Blume–Capel model on the NbO net, with J₁, J₂, J₃, J₄ and D

The infinite NbO net consists of the integer points (x, y, z) with one or two odd coordinates, with metric R² = x² + y² + z². Each site has a spin S = 0 or ±1, and H = Σ J SᵢSⱼ + Σ D Sᵢ², counting each pair once, with couplings labelled by symmetry class.

class | R² | example | pairs per site
1 | 1 | (1,0,0) to (1,1,0) | 2
2 | 2 | (1,0,0) to (0,1,0) | 4
3 | 3 | (1,1,0) to (0,0,1) | 4
4 | 4 | (0,1,0) to (2,1,0), a site at its midpoint | 2

Bound the ground-state energy per site, E₀, for (J₁, J₂, J₃, J₄, D) = (5, 2, 1, 1, −1), (8, 5, 1, 1, −3), (−10, −6, 5, 7, 7) and (−3, 2, −1, 1, −1).

With spatial averages Q = ⟨S²⟩ and C = ⟨SᵢSⱼ⟩, the energy per site is E = 2J₁C₁ + 4J₂C₂ + 4J₃C₃ + 2J₄C₄ + DQ. An inequality that holds in every state of a small cluster can be averaged over all the cluster's symmetry images. That makes it a linear constraint on these moments in any configuration, periodic or not. Below, a, b, c, … are the values on a cluster's sites, in order, and brackets give the classes of their pairs. Each step adds a constraint that the last optimum violates, and minimizes E again. The steps were picked from a wider search, with the final certificate known.

For (5, 2, 1, 1, −1), E = −Q + 10C₁ + 8C₂ + 4C₃ + 2C₄. Term by term, E ≥ −25 at the moments (Q, C₁, C₂, C₃, C₄) = (1, −1, −1, −1, −1).
On the right triangle a (1,0,0), b (0,1,0), c (1,1,0) [ac, bc in class 1; ab in 2], ab + ac + bc ≥ −1 in all 3³ states, so L₁ = 1 + 2C₁ + C₂ ≥ 0. It was −2 at the last optimum; now linear programming gives E ≥ −15 at (1, 0, −1, −1, −1).
On the triangle a (0,1,0), b (2,1,0), c (1,0,1) [ac, bc in 3; ab in 4], ab + ac + bc ≥ −1 in all 3³ states, so L₂ = 1 + 2C₃ + C₄ ≥ 0. It was −2; now E ≥ −11 at (1, 0, −1, −1, 1).
On (1,0,0), (0,1,0), (0,0,1) [all pairs in class 2], ab + ac + bc ≥ −1 in all 3³ states, so L₃ = 1 + 3C₂ ≥ 0. It was −2; now E ≥ −9 at (1, −1/3, −1/3, −1, 1).
On a (1,0,0), b (0,1,0), c (1,1,0), d (2,1,0), e (1,0,1), add these lines, whose means follow the arrows:
  ac + ae + bc + cd → 4C₁
  ab + ad + ce → 3C₂
  be + de → 2C₃
  bd → C₄
Over 3⁵ states the least sum is −2, so L₄ = 2 + 4C₁ + 3C₂ + 2C₃ + C₄ ≥ 0. It was −4/3; now E ≥ −19/3 at (1, −1/3, −1/3, −1/3, 1).
On a (1,0,0), b (0,1,0), c (1,1,0), d (0,0,1), e (1,0,1), add:
  ac + ae + bc + de → 4C₁
  ab + ad + bd + ce → 4C₂
  be + cd → 2C₃
Over 3⁵ states the least sum is −2, so L₅ = 1 + 2C₁ + 2C₂ + C₃ ≥ 0. It was −2/3, but (1, −1/3, −1/3, 1/3, −1/3) still reaches −19/3.
On the centred square a (1,0,0), b (0,1,0), c (1,1,0), d (2,1,0), e (1,2,0), add:
  ac + bc + cd + ce → 4C₁
  ab + ad + be + de → 4C₂
  ae + bd → 2C₄
Over 3⁵ states the least sum is −2, so L₆ = 1 + 2C₁ + 2C₂ + C₄ ≥ 0. It was −2/3; now E ≥ −6 at (1, −1/2, 0, 0, 0).
The certificate is E + 6 = (1/2)L₁ + (3/2)L₄ + L₅ + (1/2)L₆ + (1 − Q), in which no term is negative. From above, a search of periodic cells suggests S = −1 at (3,0,0), (0,1,0), (2,1,0), (1,2,0), (1,3,0), (0,0,1), (1,0,1), (2,1,1), (0,2,1), (1,1,2), (1,0,3), (0,1,3); otherwise S = +1, with periods (2,2,2), (2,−2,2), (−2,2,2) (24-site cell). Per cell SᵢSⱼ sums to −24 over 48, 0 over 96, 0 over 96 and 0 over 48 pairs, which matches the optimum, so E₀ = −6.
Relative to the ordering energy (a uniformly random configuration’s energy minus this one’s), −2/3 + 6 = 16/3, the gap went 356%, 169%, 94%, 56%, 6.3%, 6.3%, 0, and dropping one constraint reopens it to 6.3% (L₁), 19% (L₄), 6.3% (L₅) or 6.3% (L₆). For general couplings the multipliers are (3J₁ − 4J₂ − 4J₃ − 2J₄)/2 on L₁, (J₁ − 4J₂ + 4J₃ + 2J₄)/2 on L₄, 4J₂ − J₁ − 2J₄ on L₅, (4J₂ + 2J₄ − J₁ − 4J₃)/2 on L₆ and −D on (1 − Q). Varying J₂ alone, the proof holds for 7/4 ≤ J₂ ≤ 9/4. Below 7/4 the structure is beaten by S = −1 where x + y + z ≡ 0 mod 2; otherwise S = +1 (6-site cell), with moments (1, −1, 1, −1, 1).

For (8, 5, 1, 1, −3), E = −3Q + 16C₁ + 20C₂ + 4C₃ + 2C₄. With L₁ to L₆, E ≥ −13 at (1, −1/3, −1/3, 1/3, 1/3).
The certificate is E + 13 = 2L₁ + 2L₃ + 4L₅ + 2L₆ + 3(1 − Q). Take S = −1 at (0,1,0), (1,1,0), (1,3,0), (0,0,1), (0,2,1), (0,3,1), (1,0,2), (1,1,2), (1,2,2), (0,0,3), (0,2,3), (0,3,3); otherwise S = +1, with periods (2,0,0), (0,4,0), (0,0,4) (24-site cell). Per cell SᵢSⱼ sums to −16 over 48, −32 over 96, 32 over 96 and 24 over 48 pairs, and the moments are (1, −1/3, −1/3, 1/3, 1/2), so −13 ≤ E₀ ≤ −38/3. The gap, 2·(1/6) = 1/3, comes from L₆ = 1/6. The search did not close it.
Relative to the ordering energy, −2 + 38/3 = 32/3, the gap is 3.1%, and dropping one constraint widens it to 16% (L₁), 41% (L₃), 16% (L₅) or 16% (L₆). The simpler choice of S = −1 at (1,0,0), (1,1,0), (0,0,1), (1,0,2), (1,1,2), (0,1,3); otherwise S = +1, with periods (0,2,0), (2,0,2), (2,0,−2) (12-site cell) has moments (1, −1/3, −1/3, 1/3, 2/3), so the certificate's nonzero term is L₆ = 1/3, and it lies 2·(1/3) = 2/3 above the lower bound.

For (−10, −6, 5, 7, 7), E = 7Q − 20C₁ − 24C₂ + 20C₃ + 14C₄. With L₁ to L₆, E ≥ −58 at (0, 1, 1, 0, −1).
On (1,0,0), (0,1,0) [in class 2], the integer N = a−b has ⟨N⟩ = 0 and ⟨N²⟩ = 2Q − 2C₂, so N(N−1) ≥ 0 gives L₇ = Q − C₂ ≥ 0. It was −1; now E ≥ −51 at (1, 1, 1, 0, −1).
On (1,0,0), (0,1,0), (2,1,0) [ab, ac in 2; bc in 4], (2a−b−c)(2a−b−c−1) ≥ 0 gives L₈ = 3Q − 4C₂ + C₄ ≥ 0. It was −2; now E ≥ −43 at (1, 1, 1, −1, 1).
On a (1,−1,0), b (1,0,0), c (1,1,0), d (0,0,1), e (2,0,1), add:
  −(ab + bc) → −2C₁
  −(bd + be) → −2C₂
  ad + ae + cd + ce → 4C₃
  ac + de → 2C₄
Over 3⁵ states the least sum is −2, so L₉ = 1 − C₁ − C₂ + 2C₃ + C₄ ≥ 0. It was −2; now E ≥ −24 at (1, 1, 1/2, 3/4, −1).
On (0,1,0), (1,1,0), (2,1,0) [ab, bc in 1; ac in 4], (a−2b+c)(a−2b+c−1) ≥ 0 gives L₁₀ = 3Q − 4C₁ + C₄ ≥ 0. It was −2; now E ≥ −23 at (1, 1, 1, 0, 1).
On a (1,0,−1), b (1,0,0), c (0,1,0), d (1,1,0), e (2,1,0), f (1,0,1), add:
  3(b² + d²) + 2(a² + c² + e² + f²) → 14Q
  6bd − 5(ab + bf + cd + de) → −14C₁
  −5(ad + bc + be + df) → −20C₂
  4(ac + ae + cf + ef) → 16C₃
  4(af + ce) → 8C₄
Over 3⁶ states the least sum is 0, so L₁₁ = 7Q − 7C₁ − 10C₂ + 8C₃ + 4C₄ ≥ 0. It was −6; now E ≥ −31/2 at (1, 1/2, 1/4, 3/8, −1).
On the sites of L₁₀, −ab + ac − bc ≥ −1 in all 3³ states, so L₁₂ = 1 − 2C₁ + C₄ ≥ 0. It was −1; now E ≥ −14 at (1, 0, 1/2, 1/4, −1).
On the sites of L₈, −ab − ac + bc ≥ −1 in all 3³ states, so L₁₃ = 1 − 2C₂ + C₄ ≥ 0. It was −1; now E ≥ −37/3 at (1, 1/3, 1/3, 0, −1/3).
The certificate is E + 37/3 = (26/9)L₉ + (16/9)L₁₁ + (7/3)L₁₂ + (5/3)L₁₃ + (49/9)(1 − Q). Take S = −1 where x + y + z ≡ 0, 1, 2 mod 6; otherwise S = +1 (18-site cell). Per cell SᵢSⱼ sums to 12 over 36, 24 over 72, 0 over 72 and −12 over 36 pairs, which matches the optimum, so E₀ = −37/3.
Relative to the ordering energy, 14/3 + 37/3 = 17, the gap went 269%, 227%, 180%, 69%, 63%, 19%, 9.8%, 0, and dropping one constraint reopens it to 6.0% (L₉), 63% (L₁₁), 11% (L₁₂) or 9.8% (L₁₃). As C₄ = −1/3 + (8/9)L₉ − (2/9)L₁₁ + (1/3)L₁₂ + (2/3)L₁₃ − (14/9)(1 − Q), any configuration within ε of E₀ has −1/3 − (2/7)ε ≤ C₄ ≤ −1/3 + (2/5)ε.

For (−3, 2, −1, 1, −1), E = −Q − 6C₁ + 8C₂ − 4C₃ + 2C₄. With L₁ to L₁₃, E ≥ −35/3 at (1, 1, −1/3, 1, 1).
On the sites of L₁, (2c−a−b)(2c−a−b−1) ≥ 0 gives L₁₄ = 3Q − 4C₁ + C₂ ≥ 0. It was −4/3; now E ≥ −11 at (1, 2/3, −1/3, 1, 1/3).
On the sites of L₂, (2c−a−b)(2c−a−b−1) ≥ 0 gives L₁₅ = 3Q − 4C₃ + C₄ ≥ 0. It was −2/3; now E ≥ −31/3 at (1, 2/3, −1/3, 5/6, 1/3).
On (1,0,0), (1,1,0), (0,0,1) [ab in 1; ac in 2; bc in 3], −ab + ac − bc ≥ −1 in all 3³ states, so L₁₆ = 1 − C₁ + C₂ − C₃ ≥ 0. It was −5/6; now E ≥ −8 at (1, 1/6, −1/3, 1/2, −2/3).
On the sites of L₂, ab − ac − bc ≥ −1 in all 3³ states, so L₁₇ = 1 − 2C₃ + C₄ ≥ 0. It was −2/3; now E ≥ −23/3 at (1, 1/3, −1/3, 1/3, −1/3).
On a (0,0,−1), b (1,0,−1), c (0,−1,0), d (1,−1,0), e (−1,0,0), f (1,0,0), g (0,1,0), k (1,1,0), l (0,0,1), m (1,0,1), add:
  2(b² + d² + f² + k² + m²) → 10Q
  −2(ab + cd + gk + lm) − 4(bf + df + fk + fm) → −24C₁
  4(bd + bk + dm + km) + 2(af + cf + fg + fl) + ac + ag + cl + gl − (ae + ce + eg + el) → 24C₂
  −2(ad + ak + bc + bg + cm + dl + gm + kl) → −16C₃
  4(bm + dk) → 8C₄
  al + cg − 2ef → 0, in a further class 4′, with R² = 4
  2(be + de + ek + em) − 2(am + bl + ck + dg) → 0, in a further class 5, with R² = 5
Over 3¹⁰ states the least sum is −2, so L₁₈ = 1 + 5Q − 12C₁ + 12C₂ − 8C₃ + 4C₄ ≥ 0. It was −6; now E ≥ −14/3 at (1, 2/3, −1/3, −1/4, 1).
The certificate is E + 14/3 = (2/3)L₃ + (1/2)L₁₈ + (7/2)(1 − Q). Take S = −1 at (0,1,0), (1,1,0), (0,3,0), (0,0,1), (1,0,1), (0,3,1), (1,0,2), (1,1,2), (1,2,2), (0,2,3), (1,2,3), (0,3,3); otherwise S = +1, with periods (2,0,0), (0,4,0), (0,0,4) (24-site cell). Per cell SᵢSⱼ sums to 8 over 48, −32 over 96, 0 over 96 and 0 over 48 pairs, and the moments are (1, 1/6, −1/3, 0, 0), so E₀ = −14/3.
Relative to the ordering energy, −2/3 + 14/3 = 4, the gap went 175%, 158%, 142%, 83%, 75%, 0, and dropping one constraint reopens it to 20% (L₃) or 75% (L₁₈). The simpler choice of S = +1 at (0,1,0), (1,0,1), (1,0,2), (0,1,3); otherwise S = −1, with periods (2,0,0), (0,2,0), (0,0,4) (12-site cell) has moments (1, 0, −1/3, 1/3, 1/3), so the certificate's nonzero term is L₁₈ = 2/3, and it lies (1/2)·(2/3) = 1/3 above the lower bound.

The searches whose results were kept took 0.7 s.